Twelve spin-½ electrons on Haldane's sphere at 2l = 8 with gate-screened repulsion, total spin 2

N = 12 spin-½ electrons share the 9 orbitals of one Landau level on a sphere, a finite shell with l = 4. That is the value 2l = (3/4) N − 1 of the singlet ν = 4/3 state. With n_m the number of pairs of angular momentum 2l − m (spin triplets for odd m, singlets otherwise), and Haldane's pseudopotentials V_m as coefficients,
H = 0.7557 n₀ + 0.291 n₁ + 0.1868 n₂ + 0.1407 n₃ + 0.1154 n₄ + 0.1003 n₅ + 0.0911 n₆ + 0.0857 n₇ + 0.0832 n₈.
These are the rounded values for 1/r − 1/√(r² + 16) (in units of e²/εℓ) in the n = 0 Landau level, with r the chord in magnetic lengths ℓ and radius √4. There is no neutralizing background. Bound the lowest energy E with total spin S = 2.

Bounds are rounded outwards (lower ones down, upper ones up), and the certificate's constant down. Gaps come from the printed numbers, and the shares of the excess are rounded to sum to 100%.

The 9 numbers n_m ≥ 0 sum to 66, of which S(S + 1)/2 + 3N(N − 2)/8 = 48 are triplets. Spread evenly over the pair states they give 15.904, the mean energy of all 1,050 states with S = S_z = 2. The best S = 2 vector in 90 occupation states (30 ms) gives E ≤ 15.112. Gaps to the upper bound are given as shares of the 0.792 gained below that mean.

Minimizing ⟨H⟩ over mean n_m, under conditions that every state obeys, bounds E from below. The rank-k density multipole has the square G_k = 12 + 2 Σ R_k(m) n_m ≥ 0, where the 6j symbol in R_k(m) = 9(−1)^m{4 4 8−m; 4 4 k} makes it a polynomial in x = (8 − m)(9 − m)/40 − 1: R₁ = x, R₂ = (120 x² + 3 x − 40)/77. The spin density gives G′_k = 36 + 2 (Σ_triplet − 3 Σ_singlet) R_k n_m ≥ 0. The six holes form h_m = n_m − (1/3) w_m ≥ 0 pairs in a channel of w_m states, so n₀ ≥ 17/3, n₁ ≥ 15, n₂ ≥ 13/3 and so on.
With G₁ alone, the minimum 11.295 has n₁ = 102/13, n₂ = 18 and n₃ = 522/13, where R₁ ≈ 0.400, 0.050, −0.250 and G₁ = 0.
With G₁ and G₂ alone, the minimum 12.933 has n₁ = 950/39, n₂ = 18, n₃ = 108/13 and n₇ = 46/3, where R₂ ≈ −0.255, −0.514, −0.432, 0.850 and G₁ = G₂ = 0.
With G₁, …, G₃ alone, the minimum 13.609 has n₀ ≈ 0.734, n₁ = 33, n₄ ≈ 15.40, n₅ = 15 and n₆ = 144/77, where R₃ ≈ 0.255, −0.509, 0.474, 0.248, −0.217 and G₁ = G₂ = G₃ = 0.
With G₁, …, G₄ alone, the minimum 14.334 has n₀ ≈ 3.33, n₁ ≈ 25.59, n₃ ≈ 13.43, n₄ ≈ 14.67, n₅ ≈ 1.31 and n₇ = 284/37, where R₄ ≈ 0.098, −0.392, 0.290, −0.233, −0.474, 0.500 and G₁ = G₂ = G₃ = G₄ = 0.
Each row gives the bound, and the multipole that its minimum violates most (relative to its constant term), both from unrounded n_m.
conditions | E ≥ | gap | worst multipole | time
G_k, k ≤ 1 | 11.295 | 482% | G₂ = −45 | <1 ms
G_k, k ≤ 2 | 12.933 | 275% | G₃ = −35 | <1 ms
G_k, k ≤ 3 | 13.609 | 190% | G₄ = −36 | 1 ms
G_k, k ≤ 4 | 14.334 | 98% | G₅ = −17 | 1 ms
G_k, k ≤ 5 | 14.413 | 88% | G₆ = −17 | 2 ms
G_k, k ≤ 6 | 14.434 | 86% | G′₂ = −20 | 2 ms
G_k, k ≤ 8 | 14.434 | 86% | G′₂ = −17 | 2 ms
all G_k, G′_k | 14.435 | 85% | all ≥ 0 | 2 ms
+ holes | 14.976 | 17% | all ≥ 0 | 6 ms
Onsager's choice, subtracting the potential's own multipole expansion, gives 14.432 (gap 86%).

A rounded certificate for the full linear program subtracts
0.1057 G₁ + 0.0363 G₂ + 0.3361 h₀ + 0.0185 h₄ + 0.0077 h₅ + 0.0157 h₆ + 0.0086 h₈ + 0.0114 (triplets − 48)
from H, leaving the constant 0.88620 and pair energies ≥ 0.21340. So E ≥ 66·0.21340 + 0.88620 ≥ 14.970. The best trial state's excess of 0.142 over that sits, by unrounded values, in G₂ (55%), h₅ (18%), h₄ (12%) and G₁ (8%), with the other 7% in smaller terms. The unrounded certificate, which isn't printed, proves the stronger 14.976.

For cubic O, O†O + OO† has no three-body part, so it constrains the n_m too. Its positivity for O = a†a†a† (T1: 18 blocks up to 3×3, 40 ms) leaves the bound as it is. Adding O = a†a†a (T2: 24 blocks up to 9×9, 80 ms) gives 15.023 (gap 11%). In all, 15.023 ≤ E ≤ 15.112, with the lower bound from the run with T2, whose own certificate isn't printed.

The mean n_m at each optimum, and the structure factor from all the unrounded n_m (uncertified):
m | x | spread evenly | linear program | + T1, T2 | best trial
0 | 0.80 | 6.80 | 5.67 | 5.67 | 5.67
1 | 0.40 | 20.00 | 17.52 | 18.19 | 19.31
2 | 0.05 | 5.20 | 7.33 | 7.00 | 6.19
3 | −0.25 | 14.67 | 17.92 | 16.21 | 14.34
4 | −0.50 | 3.60 | 3.00 | 3.28 | 3.93
5 | −0.70 | 9.33 | 7.00 | 9.04 | 10.35
6 | −0.85 | 2.00 | 1.67 | 1.67 | 1.87
7 | −0.95 | 4.00 | 5.56 | 4.56 | 4.00
8 | −1.00 | 0.40 | 0.33 | 0.39 | 0.33
G_k/12 for k = 1, …, 8, linear program: 0, 0, 0.28, 1.06, 0.19, 0.08, 0.48, 0.13.
+ T1, T2: 0.00, 0.06, 0.35, 0.67, 0.36, 0.26, 0.30, 0.20.
Best trial: 0.01, 0.18, 0.35, 0.27, 0.44, 0.41, 0.26, 0.24.

The same conditions, spin by spin:
S | E ≥ | E ≤
0 | 15.005 | 15.030
1 | 15.009 | 15.072
2 | 15.023 | 15.112
3 | 15.067 | 15.140
The ground state must have S = 0, 1 or 2. A Zeeman term −B S_z forces S = 3 when B > 0.117, and can't when 0 ≤ B < 0.012.